Partition function of an Ising spin glass on a preferential-attachment graph

Spins σ = ±1 on sites a to k have H = −ΣJσσ′ over 18 bonds.
J = 1: aj, ck, ej, fh
J = −1: ac, ai, be, cd, cf, cg, ef, eh, ei
J = 3: ad, ag
J = −3: ae, ak, bc
Bound ln Z at kT = 3.

Bounds are rounded outwards (lower ones down, upper ones up), and the gaps between them come from the printed numbers.

As a trial state, keep only the tree ac, ad, ae, ag, ak, bc, ef, ei, ej, fh. Correlations multiply along it, with t₁ = tanh(1/3) = 0.3215 and t₃ = tanh(1) = 0.7616, so the other bonds' J⟨σσ⟩ are: ai via e, −t₁t₃; aj via e, −t₁t₃; be via ca, t₁t₃²; cd via a, t₁t₃; cf via ae, t₁²t₃; cg via a, t₁t₃; ck via a, t₁t₃; eh via f, t₁². Gibbs–Bogoliubov adds (t₁² + t₁t₃ + t₁²t₃ + t₁t₃²)/T to 11 ln 2 + 5 ln cosh(1/3) + 5 ln cosh(1), so ln Z ≥ 10.270. Retuning the tree's correlations gives 10.834, with ac moving most, to −0.93.

If a random tree contains each bond with probability ρ, then H is the mean of tree models with couplings J/ρ, and convexity bounds ln Z from above. With the two trees
ac, ad, ae, aj, bc, cf, cg, ck, eh, ei
ad, ag, ai, ak, bc, be, cd, ef, ej, fh
equally likely, ln Z ≤ 11 ln 2 + (13/2) ln cosh(2/3) + 2 ln cosh(1) + (3/2) ln cosh(2) ≤ 11.829. Weighting all spanning trees by Π|J| makes ρ = |J| times the effective resistance: it runs from about 0.23 on ac to about 0.81 on bc. The unrounded values give 11.726.

Any n sites can hold Σρ ≤ n − 1, and within that limit the best ρ evens out |J|/ρ. Taking the densest part each time, and then contracting it, gives the bonds among a, b, c, d, e, g, k, with Σ|J| = 20 for six tree bonds; then the rest, with Σ|J| = 8 for four tree bonds. So ln Z ≤ 11 ln 2 + 6 ln cosh(10/9) + 4 ln cosh(2/3) ≤ 11.580, whatever the signs.

Splitting Z by the relative signs of some spins merges them into one, which feels the sum of their fields. Each line bounds one branch's ln Z with its own best ρ, after any constant ΣJσσ′/T among the merged spins.
a = e: field −b − c + 3d − f + 3g − h − 2i + 2j − 3k; −1 + 10 ln 2 + 5 ln cosh(17/15) + 4 ln cosh(2/3) ≤ 9.45548
a = −e: field b − c + 3d + f + 3g + h − 3k; 1 + 10 ln 2 + 5 ln cosh(17/15) + 2 ln cosh(2/3) ≤ 11.04052
a = e = c: field −4b + 2d − 2f + 2g − h − 2i + 2j − 2k; −4/3 + 9 ln 2 + ln cosh(4/3) + 7 ln cosh(2/3) ≤ 7.0648
a = e = −c: field 2b + 4d + 4g − h − 2i + 2j − 4k; −2/3 + 9 ln 2 + 3 ln cosh(4/3) + 3 ln cosh(2/3) + 2 ln cosh(1/3) ≤ 8.4254
a = −e = c: field −2b + 2d + 2g + h − 2k; 2/3 + 9 ln 2 + 4 ln cosh(2/3) + 2 ln cosh(1/3) ≤ 7.8441
a = −e = −c: field 4b + 4d + 2f + 4g + h − 4k; 4/3 + 9 ln 2 + 4 ln cosh(4/3) + 2 ln cosh(2/3) ≤ 10.8161
a = e = c = f: field −4b + 2d + 2g − 2i + 2j − 2k; −2 + 8 ln 2 + ln cosh(4/3) + 5 ln cosh(2/3) ≤ 5.28995
a = e = c = −f: field −4b + 2d + 2g − 2h − 2i + 2j − 2k; −2/3 + 8 ln 2 + ln cosh(4/3) + 6 ln cosh(2/3) ≤ 6.83077
a = e = −c = f: field 2b + 4d + 4g − 2i + 2j − 4k; −2/3 + 8 ln 2 + 3 ln cosh(4/3) + 3 ln cosh(2/3) ≤ 7.62305
a = e = −c = −f: field 2b + 4d + 4g − 2h − 2i + 2j − 4k; −2/3 + 8 ln 2 + 3 ln cosh(4/3) + 4 ln cosh(2/3) ≤ 7.83053
a = −e = c = f: field −2b + 2d + 2g + 2h − 2k; 2/3 + 8 ln 2 + 5 ln cosh(2/3) ≤ 7.24926
a = −e = c = −f: field −2b + 2d + 2g − 2k; 2/3 + 8 ln 2 + 4 ln cosh(2/3) ≤ 7.04178
a = −e = −c = f: field 4b + 4d + 4g + 2h − 4k; 2 + 8 ln 2 + 4 ln cosh(4/3) + ln cosh(2/3) ≤ 10.58211
a = −e = −c = −f: field 4b + 4d + 4g − 4k; 2/3 + 8 ln 2 + 4 ln cosh(4/3) ≤ 9.04130
The table sums Z over the branches, giving each its own retuned tree for the lower bound. The spins are picked greedily for the upper bound, in an untimed search. Gaps are relative to ln Z − 11 ln 2, which by enumeration is 3.310.
spins merged | ln Z ≥ | ln Z ≤ | gap | time
ae | 10.885 | 11.227 | 10% | 0.08 s
aec | 10.912 | 10.970 | 1.8% | 0.08 s
aecf | 10.934 | 10.935 | 0.030% | 0.02 s

Of six rings of 3 bonds, aei and aej are frustrated; of seven rings of 4 bonds, none is frustrated. Enumeration gives the levels −24 (×8), −20 (×8), −18 (×18), −16 (×36), … and ln Z = 10.935. Bethe's choice ρ = 1 gives 10.503, which the bounds already show to be too low. At other temperatures, without branching, ln Z is bounded as follows.
T | tree ≥ | exact | reweighted ≤
12 | 7.80 | 7.83 | 7.91
6 | 8.37 | 8.46 | 8.73
3/2 | 18.18 | 18.21 | 19.70
3/4 | 34.08 | 34.09 | 38.05